Weighted Anderson clusters for the spin-(½, 1, 1) Heisenberg distorted diamond chain

Each cell n ∈ ℤ has spins aₙ, bₙ and cₙ of lengths ½, 1 and 1 (ħ = 1), and

H = Σₙ [−aₙ·bₙ − cₙ·aₙ₊₁ + 1.5 bₙ·cₙ + 0.5 (aₙ·cₙ + bₙ·aₙ₊₁)].

Bound the ground-state energy per cell, e, by sharing each coupling among its copies in a finite cluster, equally and then optimally.

Gaps and percentage ranges come from the printed, rounded bounds, and the ranges are rounded outwards (lower ends down, upper ends up).

If the translates of K add up to H, then e is at least K's lowest level. All bounds are verified and rounded outwards. On the consecutive sites a₁, b₁, c₁, a₂ (written a₁…a₂), equal shares give

K = −a₁·b₁ − c₁·a₂ + (3/2) b₁·c₁ + (1/2) (a₁·c₁ + b₁·a₂).

For total spin 0, with a₁ + b₁ of length ½ or 3/2, the matrix is [[1/3, √2/6], [√2/6, −13/3]]. The sectors of K begin at −(4 + √22)/2 ≈ −4.3452 for total spin 0 (2 multiplets), −3.767 for 1 (4), −2.066 for 2 (3) and 1 for 3 (1). So e ≥ −4.346.

On a₁…b₂, equal shares give

K = −(1/2) (a₁·b₁ + a₂·b₂) − c₁·a₂ + (3/2) b₁·c₁ + (1/2) (a₁·c₁ + b₁·a₂).

The sectors of K begin at −3.265 for total spin 0 (4 multiplets), −4.2171 for 1 (9), −3.775 for 2 (8), −2.096 for 3 (4) and 1 for 4 (1). So e ≥ −4.218.

The lowest multiplet has ⟨a₁·b₁⟩ = 0.48 and ⟨a₂·b₂⟩ = 0.37. To first order, moving part of a negative coupling to a copy with a lower mean raises the level. Optimizing and rounding gives

K = −a₂·b₂ − c₁·a₂ + 1.5 b₁·c₁ + 0.5 a₁·c₁ + 0.5 b₁·a₂.

The sectors of K begin at −2.894 for total spin 0, −4.192 for 1, −3.877 for 2, −2.159 for 3 and 1 for 4. So e ≥ −4.192.

Matrix-product states of bond dimension χ give e ≤ −3.762 (χ = 2), −4.043 (χ = 4), −4.060 (χ = 8), −4.064 (χ = 16) and −4.065 (χ = 32 to 48). For 9 of the 17 clusters tried, picked by their results, the table has the lower bound with equal shares, that level's total spin, and the bound with optimized shares. A gap is the distance to −4.065 as a fraction of |e| ≈ 4.065.

cluster | spins | states | equal shares | total spin | gap | optimized | gap | time
a₁…a₂ | 4 | 36 | −4.346 | 0 | 6.9% | −4.346 | 6.9% | 0.01 s
b₁…c₂ | 5 | 162 | −4.192 | ½ | 3.1% | −4.192 | 3.1% | 0.02 s
a₁…c₂ | 6 | 324 | −4.280 | 0 | 5.3% | −4.192 | 3.1% | 0.03 s
a₁…a₃ | 7 | 648 | −4.151 | ½ | 2.1% | −4.127 | 1.5% | 0.07 s
a₁…b₃ | 8 | 1944 | −4.130 | 3/2 | 1.6% | −4.111 | 1.1% | 0.2 s
c₁…a₄ | 8 | 1944 | −4.130 | 3/2 | 1.6% | −4.111 | 1.1% | 0.2 s
b₁…c₃ | 8 | 2916 | −4.190 | 0 | 3.1% | −4.141 | 1.9% | 0.5 s
a₁…c₃ | 9 | 5832 | −4.157 | ½ | 2.3% | −4.106 | 1.0% | 0.4 s
b₁…b₄ | 10 | 17496 | −4.133 | 3/2 | 1.7% | −4.097 | 0.79% | 2 s

So −4.097 ≤ e ≤ −4.065. The lower bound comes from the row b₁…b₄, whose shares are listed below. The cluster b₁…c₃, which cuts a₁·b₁, a₁·c₁ on the left and c₃·a₄, b₃·a₄ on the right, leaves an optimized gap of 0.076, which is 1.7 times the 0.046 of a₁…b₃, which cuts c₀·a₁, b₀·a₁ on the left and b₃·c₃, a₃·c₃, b₃·a₄ on the right. On a₁…b₃ optimizing gains 0.019. With the rest kept equal, reweighting aₙ·bₙ and cₙ·aₙ₊₁ alone recovers 87% of the unrounded gain; bₙ·cₙ alone, 4%; aₙ·cₙ and bₙ·aₙ₊₁ alone, 85% (separate gains need not add up).

On b₁…b₄, the rounded shares below, listed from left to right, prove e ≥ −4.097. At the optimum, some state of the lowest level gives all copies of a term one mean. The means are uncertified.

term | copies' means at equal shares | new shares | common mean at the optimum | trial state
aₙ·bₙ | 0.46, 0.44, 0.45 | −0.23, −0.56, −0.21 | 0.431 | 0.423
cₙ·aₙ₊₁ | 0.38, 0.42, 0.45 | −0.24, −0.58, −0.18 | 0.428 | 0.423
bₙ·cₙ | −1.88, −1.72, −1.72 | 0.07, 0.75, 0.68 | −1.761 | −1.757
aₙ·cₙ | −0.67, −0.62 | 0.26, 0.24 | −0.599 | −0.584
bₙ·aₙ₊₁ | −0.49, −0.59, −0.62 | 0.05, 0.22, 0.23 | −0.593 | −0.584

The classical energy is −3, so fluctuations deepen it by 35.5 to 36.6%. Linear spin-wave theory gives −3.9017, above [−4.097, −4.065].

With coupling J on aₙ·cₙ and bₙ·aₙ₊₁, the cluster a₁…b₂ has these rounded best shares. The upper bounds use χ ≤ 16.

J | equal-share bound | shares of aₙ·bₙ | e ≥ | e ≤
0.25 | −3.883 | −0.45, −0.55 | −3.882 | −3.783
0.75 | −4.598 | 0.75, −1.75 | −4.518 | −4.364
1 | −5.009 | 1.15, −2.15 | −4.865 | −4.677
1.5 | −5.890 | 1.5, −2.5 | −5.690 | −5.329